Sharing out the kinetic energy in H₇⁶⁺ as a piece of the diamond lattice

Nuclei 1–7, each of charge 1, are fixed at (0,3,1), (1,0,2), (1,2,0), (2,1,1), (3,0,0), (3,2,2) and (4,3,1), in units of 1.2/√3. An electron in ℝ³, at distances r₁, …, r₇ from them, has H = −½Δ − 1/r₁ − … − 1/r₇ in atomic units. How well do fragments of fewer than 7 nuclei bound its ground energy E from below?

Bounds are rounded outwards (lower ones down, upper ones up). Gaps, and the percentages of them closed, come from the printed bounds.

The point group C₂ makes the sites within {1,7}, {2,5} and {3,6} equivalent. The distances are
site | to 1 | to 2 | to 3 | to 4 | to 5 | to 6 | to 7
1 | 0 | 2.30 | 1.2 | 1.96 | 3.02 | 2.30 | 2.77
2 | 2.30 | 0 | 1.96 | 1.2 | 1.96 | 1.96 | 3.02
3 | 1.2 | 1.96 | 0 | 1.2 | 1.96 | 1.96 | 2.30
4 | 1.96 | 1.2 | 1.2 | 0 | 1.2 | 1.2 | 1.96

If H is an average of Hamiltonians with charges on fewer sites, E is at least the average of their ground energies, since H's ground state is a trial state for each of these fragments. If each fragment's weight is shared among its images under C₂, it's enough to match the total charges 2 on {1,7}, 2 on {2,5}, 2 on {3,6} and 1 on {4}. Single atoms do best with charge 7 each and the weights 2/7, 2/7, 2/7 and 1/7, which gives E ≥ −24.5. For more sites, a search with linear programs picks weights, and charges in steps of 0.5. Beyond pairs it skips some sets of sites, favouring the most spread out. Pairs are certified in spheroidal coordinates, larger fragments by Birman–Schwinger.

With nearest-neighbour pairs:
−½Δ − 4/r₁ − 4/r₃ (sites 1.2 apart) ≥ −11.79, weight 1/2
−½Δ − 4/r₂ − 2/r₄ (sites 1.2 apart) ≥ −9.70, weight 1/2
The charges add up: (1/2)(4) = 2 on {1,7}; (1/2)(4) = 2 on {2,5}; (1/2)(4) = 2 on {3,6}; (1/2)(2) = 1 on {4}. So E ≥ −(1/2)(11.79) − (1/2)(9.70) ≥ −10.75.

With all pairs:
−½Δ − 3.5/r₁ − 3.5/r₄ (sites 1.96 apart) ≥ −7.99, weight 2/7
−½Δ − 3.5/r₁ − 3.5/r₅ (sites 3.02 apart) ≥ −7.29, weight 2/7
−½Δ − 3.5/r₂ − 3.5/r₅ (sites 1.96 apart) ≥ −7.99, weight 1/7
−½Δ − 3.5/r₃ − 3.5/r₆ (sites 1.96 apart) ≥ −7.99, weight 2/7
The charges add up: (2/7)(3.5) + (2/7)(3.5) = 2 on {1,7}; (2/7)(3.5) + (1/7)(7) = 2 on {2,5}; (2/7)(7) = 2 on {3,6}; (2/7)(3.5) = 1 on {4}. So E ≥ −(2/7)(7.99) − (2/7)(7.29) − (1/7)(7.99) − (2/7)(7.99) ≥ −7.79.

With triples:
−½Δ − 2/r₁ − 2/r₄ − 2/r₇ (sites 1.96, 2.77, 1.96 apart) ≥ −4.23, weight 1/3
−½Δ − 2.5/r₁ − 2.5/r₄ − 2.5/r₇ ≥ −5.82, weight 2/15
−½Δ − 2.5/r₂ − 2.5/r₃ − 2.5/r₅ (sites 1.96, 1.96, 1.96 apart) ≥ −6.05, weight 4/15
−½Δ − 2.5/r₂ − 2.5/r₃ − 2.5/r₆ (sites 1.96, 1.96, 1.96 apart) ≥ −6.05, weight 4/15
The charges add up: (1/3)(4) + (2/15)(5) = 2 on {1,7}; (4/15)(5) + (4/15)(2.5) = 2 on {2,5}; (4/15)(2.5) + (4/15)(5) = 2 on {3,6}; (1/3)(2) + (2/15)(2.5) = 1 on {4}. So E ≥ −(1/3)(4.23) − (2/15)(5.82) − (4/15)(6.05) − (4/15)(6.05) ≥ −5.42.

With quadruples:
−½Δ − 2/r₁ − 1.5/r₂ − 1.5/r₄ − 2/r₇ (sites 2.30, 1.96, 2.77, 1.2, 3.02, 1.96 apart) ≥ −4.61, weight 2/13
−½Δ − 2/r₁ − 1/r₄ − 1.5/r₅ − 1.5/r₆ (sites 1.96, 3.02, 2.30, 1.2, 1.2, 1.96 apart) ≥ −4.05, weight 4/13
−½Δ − 2.5/r₁ − 1.5/r₄ − 2/r₅ − 2/r₆ ≥ −6.00, weight 4/13
−½Δ − 1.5/r₂ − 2/r₃ − 1.5/r₅ − 2/r₆ (sites 1.96, 1.96, 1.96, 1.96, 1.96, 1.96 apart) ≥ −4.95, weight 3/13
The charges add up: (2/13)(4) + (4/13)(2) + (4/13)(2.5) = 2 on {1,7}; (2/13)(1.5) + (4/13)(1.5) + (4/13)(2) + (3/13)(3) = 2 on {2,5}; (4/13)(1.5) + (4/13)(2) + (3/13)(4) = 2 on {3,6}; (2/13)(1.5) + (4/13)(1) + (4/13)(1.5) = 1 on {4}. So E ≥ −(2/13)(4.61) − (4/13)(4.05) − (4/13)(6.00) − (3/13)(4.95) ≥ −4.95.

All 7 nuclei together, with 9 Sturmian shells each, give −4.6371 ≤ E ≤ −4.6275 in 1.4 s. Gaps are measured from −4.6275.
fragments | site sets tried | lower | gap/(−E) | previous gap closed | added time
atoms | 4 | −24.5 | 429% | – | –
nearest-neighbour pairs | 3 | −10.75 | 132% | 69% | 0.3 s
all pairs | 11 | −7.79 | 68% | 48% | 0.3 s
triples | 13 | −5.42 | 17% | 75% | 10 s
quadruples | 10 | −4.95 | 7.0% | 59% | 31 s

By weight, the chosen pairs are 2.26 apart, against 1.95 over all 21 pairs. Searching again without one pair and its equivalents takes −7.79 to −8.04 for {1,4}, −7.91 for {1,5}, −7.85 for {3,6} and −7.79 for {2,5}. The pair bound lets each fragment choose its own state, with these uncertified moments:
state | ⟨−½Δ⟩ | ⟨1/r⟩ at 1,7 | ⟨1/r⟩ at 2,5 | ⟨1/r⟩ at 3,6 | ⟨1/r⟩ at 4
{1,4}, charges 3.5, 3.5 | 5.80 | 1.97 | – | – | 1.97
{1,5}, charges 3.5, 3.5 | 6.10 | 1.91 | 1.91 | – | –
{2,5}, charges 3.5, 3.5 | 5.80 | – | 1.97 | – | –
{3,6}, charges 3.5, 3.5 | 5.80 | – | – | 1.97 | –
all 7 | 1.1 | 0.566 | 0.732 | 0.886 | 1.36
On average they pay 5.89 of kinetic energy for 13.7 of attraction, where the real state pays 1.1 for 5.7.

The nuclei repel by at least 11.84, so the −10.75 from nearest-neighbour pairs, unlike the atoms' bound, puts this geometry above −0.5, the energy of hydrogen and 6 distant bare nuclei.